A rotor, row by row in Fourier space

(a) A particle on a ring has H = (p − 1/2)² + V on 2π-periodic functions, with p = −i d/dθ and V = −4 cos θ − (1/2) cos 3θ. Enclose its lowest energy E₀.
(b) As in (a), with V = −4 cos θ − 2 cos 3θ.
(c) As in (a), with V = −4 cos θ − 4 cos 3θ.

Bounds are rounded outwards (lower ones down, upper ones up). Gaps and percentages come from the rounded numbers as printed.

(a) On e^(inθ), H has the diagonal dₙ = (n − 1/2)², with −2 at distance 1 and −1/4 at distance 3. For weights wₙ > 0, 2|ab| ≤ ta² + b²/t with t = wₘ/wₙ on each link shows that H ≥ E if (dₙ − E)wₙ ≥ Σ|Hₙₘ|wₘ, summed over m ≠ n, in every row. Start from w = 1 and raise the weights to the least integers that work.

For E = −3 the weights are 2, 4, 7, 7, 4, 2 at n = −2, …, 3, and by symmetry half the rows suffice:
  n = 1: (13/4)·7 = 91/4 ≥ 2(7 + 4) + (1/4)(2 + 1) = 91/4
  n = 2: (21/4)·4 = 21 ≥ 2(7 + 2) + (1/4)(4 + 1) = 77/4
  n = 3: (37/4)·2 = 37/2 ≥ 2(4 + 1) + (1/4)(7 + 1) = 12
Further out w = 1, the left side is at least 61/4 and the right at most 8. So E₀ ≥ −3.

For E = −14/5 the weights are 2, 5, 16, 33, 33, 16, 5, 2 at n = −3, …, 4, and by symmetry half the rows suffice:
  n = 1: (61/20)·33 = 2013/20 ≥ 2(33 + 16) + (1/4)(5 + 2) = 399/4
  n = 2: (101/20)·16 = 404/5 ≥ 2(33 + 5) + (1/4)(16 + 1) = 321/4
  n = 3: (181/20)·5 = 181/4 ≥ 2(16 + 2) + (1/4)(33 + 1) = 89/2
  n = 4: (301/20)·2 = 301/10 ≥ 2(5 + 1) + (1/4)(33 + 1) = 41/2
Further out w = 1, the left side is at least 461/20 and the right at most 41/4. So E₀ ≥ −14/5 = −2.8.

The amplitudes 1, 2, 7, 15, 15, 7, 2, 1 from n = −3 give E₀ ≤ [49/4 + 25 + 441/4 + 225/4 + 225/4 + 441/4 + 25 + 49/4 − 4(2 + 14 + 105 + 225 + 105 + 14 + 2) − (1/2)(15 + 30 + 49 + 30 + 15)]/(1 + 4 + 49 + 225 + 225 + 49 + 4 + 1) = −85/31 < −2.741.

So −2.800 ≤ E₀ ≤ −2.741, a gap of 3.4% of the zero-point energy (1.74). Numerically (uncertified) E₀ ≈ −2.7568. On the same scale the lower bounds −3.000 and −2.800 miss it by 14% and 2.5%, and the upper by 0.91%.

(b) On e^(inθ), H has the diagonal dₙ = (n − 1/2)², with −2 at distance 1 and −1 at distance 3.

For E = −7/2 the weights are 2, 4, 7, 7, 4, 2 at n = −2, …, 3, and by symmetry half the rows suffice:
  n = 1: (15/4)·7 = 105/4 ≥ 2(7 + 4) + (2 + 1) = 25
  n = 2: (23/4)·4 = 23 ≥ 2(7 + 2) + (4 + 1) = 23
  n = 3: (39/4)·2 = 39/2 ≥ 2(4 + 1) + (7 + 1) = 18
Further out w = 1, the left side is at least 63/4 and the right at most 14. So E₀ ≥ −7/2 = −3.5.

For E = −10/3 the weights are 3, 6, 12, 21, 21, 12, 6, 3 at n = −3, …, 4, and by symmetry half the rows suffice:
  n = 1: (43/12)·21 = 301/4 ≥ 2(21 + 12) + (6 + 3) = 75
  n = 2: (67/12)·12 = 67 ≥ 2(21 + 6) + (12 + 1) = 67
  n = 3: (115/12)·6 = 115/2 ≥ 2(12 + 3) + (21 + 1) = 52
  n = 4: (187/12)·3 = 187/4 ≥ 2(6 + 1) + (21 + 1) = 36
Further out w = 1, the left side is at least 283/12 and the right at most 21. So E₀ ≥ −10/3 > −3.334.

The amplitudes 1, 2, 5, 9, 9, 5, 2, 1 from n = −3 give E₀ ≤ [49/4 + 25 + 225/4 + 81/4 + 81/4 + 225/4 + 25 + 49/4 − 4(2 + 10 + 45 + 81 + 45 + 10 + 2) − 2(9 + 18 + 25 + 18 + 9)]/(1 + 4 + 25 + 81 + 81 + 25 + 4 + 1) = −1421/444 < −3.200.

So −3.334 ≤ E₀ ≤ −3.200, a gap of 4.8% of the zero-point energy (2.77). Numerically (uncertified) E₀ ≈ −3.2271. On the same scale the lower bounds −3.500 and −3.334 miss it by 9.9% and 3.9%, and the upper by 0.98%.

(c) On e^(inθ), H has the diagonal dₙ = (n − 1/2)², with −2 at distance 1 and −2 at distance 3.

For E = −5 the weights are 2, 3, 4, 4, 3, 2 at n = −2, …, 3, and by symmetry half the rows suffice:
  n = 1: (21/4)·4 = 21 ≥ 2(4 + 3) + 2(2 + 1) = 20
  n = 2: (29/4)·3 = 87/4 ≥ 2(4 + 2) + 2(3 + 1) = 20
  n = 3: (45/4)·2 = 45/2 ≥ 2(3 + 1) + 2(4 + 1) = 18
Further out w = 1, the left side is at least 69/4 and the right at most 16. So E₀ ≥ −5.

For E = −17/4 the weights are 2, 4, 8, 14, 21, 21, 14, 8, 4, 2 at n = −4, …, 5, and by symmetry half the rows suffice:
  n = 1: (9/2)·21 = 189/2 ≥ 2(21 + 14) + 2(8 + 4) = 94
  n = 2: (13/2)·14 = 91 ≥ 2(21 + 8) + 2(14 + 2) = 90
  n = 3: (21/2)·8 = 84 ≥ 2(14 + 4) + 2(21 + 1) = 80
  n = 4: (33/2)·4 = 66 ≥ 2(8 + 2) + 2(21 + 1) = 64
  n = 5: (49/2)·2 = 49 ≥ 2(4 + 1) + 2(14 + 1) = 40
Further out w = 1, the left side is at least 69/2 and the right at most 24. So E₀ ≥ −17/4 = −4.25.

The amplitudes 1, 2, 4, 7, 11, 11, 7, 4, 2, 1 from n = −4 give E₀ ≤ [81/4 + 49 + 100 + 441/4 + 121/4 + 121/4 + 441/4 + 100 + 49 + 81/4 − 4(2 + 8 + 28 + 77 + 121 + 77 + 28 + 8 + 2) − 4(7 + 22 + 44 + 49 + 44 + 22 + 7)]/(1 + 4 + 16 + 49 + 121 + 121 + 49 + 16 + 4 + 1) = −3129/764 < −4.095.

So −4.250 ≤ E₀ ≤ −4.095, a gap of 4.0% of the zero-point energy (3.88). Numerically (uncertified) E₀ ≈ −4.1222. On the same scale the lower bounds −5.000 and −4.250 miss it by 23% and 3.3%, and the upper by 0.70%.